Two-sided bounds for a Dirac particle in the Deutsch potential

In the continuum in three dimensions (ħ = c = 1, unit mass), the radial Dirac equations are G′ + κG/r = (1 + E − V)F and F′ − κF/r = (1 − E + V)G, with V = −1.5(1 − e^(−r))/r. Bound the lowest level above −1 for κ = −1 (1s1/2), κ = −2 (2p3/2) and κ = 1 (2p1/2). Errors are relative to the binding energy 1 − E.

Bounds are rounded outwards (lower ones down, upper ones up). Errors come from the printed numbers.

Eliminating F shows that Q = ∫[(G′ + κG/r)²/(1 + E − V) + (1 − E + V)G²] dr vanishes on an eigenfunction. Its denominator is positive for E > −1, as V ≤ 0. Completing the square with any guess y(r) for −F/G gives Q ≥ ∫(1 + y²)(L − E)G² dr, where L = V + (1 − y² + y′ − 2κy/r)/(1 + y²). So E ≥ inf L. Since Q falls as E rises, any G with Q < 0 at a trial energy under 1 puts a level below it (Talman's minimax). Averages are taken in G². From a simple start, and with coefficients from convex optimization, each step adds the term that does best and can be rounded and proved in interval arithmetic, with near ties going to the shorter formula. A few of the others, picked by rank, are compared with it, using unrounded and uncertified optima. The tables give L at a few radii, the lower bound's error, and the time to round and prove it. Errors are measured from the middle of a validated node count's interval.

Take κ = −1 (1s1/2).
1. With y = 0.3, L = V + (0.91 + 0.6/r)/1.09 ≥ 0.418, tightest at r ≈ 1.3.
2. Adding r/√(4 + r²) removes 93% of the error. That gain would be 99.8% as large with e^(−0.5r) and 43% with r/(4 + r²). With y = 0.04 + 0.415r/√(4 + r²), y′ + 2y/r = 0.08/r + 0.83(6 + r²)/(4 + r²)^(3/2) and L ≥ 0.5165, tightest at r ≈ 2.3.
3. Adding 1/(2 + r) removes 65% of the error. That gain would be 78% as large with e^(−0.5r) and 28% with r/(0.25 + r²). With y = 0.36 + 0.2r/√(4 + r²) − 0.673/(2 + r), y′ + 2y/r = 0.72/r + 0.4(6 + r²)/(4 + r²)^(3/2) − 0.673(4 + r)/(r(2 + r)²) and L ≥ 0.5211, tightest at r ≈ 0.64 and 2.1.
4. Adding r e^(−0.2r) removes 60% of the error. That gain would be 92% as large with 1/(10 + r) and 19% with 1/(0.2 + r). With y = 0.443 + 0.11r/√(4 + r²) − 0.844/(2 + r) + 0.0184r e^(−0.2r), y′ + 2y/r = 0.886/r + 0.22(6 + r²)/(4 + r²)^(3/2) − 0.844(4 + r)/(r(2 + r)²) + 0.00368(15 − r)e^(−0.2r) and L ≥ 0.52259, tightest at r ≈ 0.85 and 2.3.
A node count gives 0.523588 < E < 0.523589.
step | L(0.4) | L(1) | L(1.9) | L(3.2) | L(5) | error | time
1 | 0.975 | 0.437 | 0.453 | 0.557 | 0.647 | 22% | 20 ms
2 | 0.5256 | 0.5256 | 0.5182 | 0.5232 | 0.5487 | 1.5% | 90 ms
3 | 0.5298 | 0.5231 | 0.5214 | 0.5242 | 0.5311 | 0.52% | 0.2 s
4 | 0.5365 | 0.52273 | 0.52273 | 0.52282 | 0.52281 | 0.21% | 0.4 s
G = r e^(−0.69r) has ⟨V⟩ = −9729/14161 ≈ −0.687028 and ⟨0.69²/(1.5304 − V)⟩ ≈ 0.217318, whose sum is below −0.4696, so E ≤ 0.5304 (1.4%). G = r e^(−0.816√(r² + 1)) has ⟨V⟩ ≈ −0.6995189 and ⟨(0.816r/√(1 + r²))²/(1.52372 − V)⟩ ≈ 0.2232387, whose sum is below −0.47628, so E ≤ 0.52372 (0.028%). The Schrödinger equation gives about 0.5351, rest mass included, which these bounds exclude even without the node count.

Take κ = −2 (2p3/2). As V ≥ −1.5/r, E ≥ √(1 − (1.5/2)²) ≥ 0.661 (38%).
1. With y = 0.3, L = V + (0.91 + 1.2/r)/1.09 ≥ 0.724, tightest at r ≈ 2.6.
2. Adding e^(−0.5r) removes 94% of the error. That gain would be 93% as large with r/√(4 + r²). With y = 0.3523 − 0.27e^(−0.5r), y′ + 4y/r = 1.4092/r + 0.135(r − 8)e^(−0.5r)/r and L ≥ 0.7532, tightest at r ≈ 2.1 and 6.0.
3. Adding r e^(−2r) removes 82% of the error. That gain would be 92% as large with r/(0.25 + r²). With y = 0.3486 − 0.261e^(−0.5r) − 0.137r e^(−2r), y′ + 4y/r = 1.3944/r + 0.1305(r − 8)e^(−0.5r)/r + 0.137(2r − 5)e^(−2r) and L ≥ 0.75478, tightest at r ≈ 1.4, 2.6 and 4.7.
A node count gives 0.75512717 < E < 0.75512718.
step | L(1) | L(2.2) | L(3.6) | L(5.5) | L(9) | error | time
1 | 0.988 | 0.729 | 0.735 | 0.763 | 0.791 | 13% | 10 ms
2 | 0.7905 | 0.7533 | 0.7544 | 0.7534 | 0.7556 | 0.79% | 0.1 s
3 | 0.75674 | 0.75483 | 0.75485 | 0.75490 | 0.75839 | 0.14% | 0.2 s
G = r² e^(−0.64r) has ⟨V⟩ = −1521188/3518667 ≈ −0.4323194 and ⟨0.64²/(1.75597 − V)⟩ ≈ 0.1882813, whose sum is below −0.24403, so E ≤ 0.75597 (0.34%). G = r² e^(−0.693√(r² + 1.44)) has ⟨V⟩ ≈ −0.436845274 and ⟨(0.693r/√(1.44 + r²))²/(1.755132 − V)⟩ ≈ 0.191976305, whose sum is below −0.244868, so E ≤ 0.755132 (0.0020%).

Take κ = 1 (2p1/2).
1. With y = −0.94/r + 0.2, y′ − 2y/r = 2.82/r² − 0.4/r and L ≥ 0.671, tightest at r ≈ 2.5.
2. Adding 1/(1 + r) removes 97% of the error. That gain would be 98% as large with e^(−0.5r). With y = −0.75/r + 0.399 − 1.086/(1 + r), y′ − 2y/r = 2.25/r² − 0.798/r + 1.086(2 + 3r)/(r(1 + r)²) and L ≥ 0.7246, tightest at r ≈ 1.0 and 3.3.
3. Adding r e^(−2r) removes 67% of the error. That gain would be 91% as large with r/√(1 + r²). With y = −0.82/r + 0.3982 − 0.999/(1 + r) + 0.128r e^(−2r), y′ − 2y/r = 2.46/r² − 0.7964/r + 0.999(2 + 3r)/(r(1 + r)²) − 0.128(1 + 2r)e^(−2r) and L ≥ 0.72564, tightest at r ≈ 0.77 and 2.7.
A node count gives 0.7261557 < E < 0.7261558.
step | L(0.7) | L(1.8) | L(3.1) | L(4.9) | L(8) | error | time
1 | 1.036 | 0.703 | 0.680 | 0.732 | 0.793 | 20% | 80 ms
2 | 0.7354 | 0.7267 | 0.7247 | 0.7256 | 0.7263 | 0.57% | 0.2 s
3 | 0.72594 | 0.72616 | 0.72569 | 0.72612 | 0.72625 | 0.19% | 0.3 s
G = r² e^(−0.71r) has ⟨V⟩ ≈ −0.4693735 and ⟨(3/r − 0.71)²/(1.72672 − V)⟩ ≈ 0.1960866, whose sum is below −0.27328, so E ≤ 0.72672 (0.21%). G = r^2.18 e^(−0.778r) has ⟨V⟩ ≈ −0.47383020 and ⟨(3.18/r − 0.778)²/(1.726193 − V)⟩ ≈ 0.20002315, whose sum is below −0.273807, so E ≤ 0.726193 (0.014%).

Without the node counts, the best bounds above put E(−2) − E(−1) between 0.2310 and 0.2326, and E(1) − E(−2) between −0.02950 and −0.02858, which fixes the sign of this spin–orbit splitting.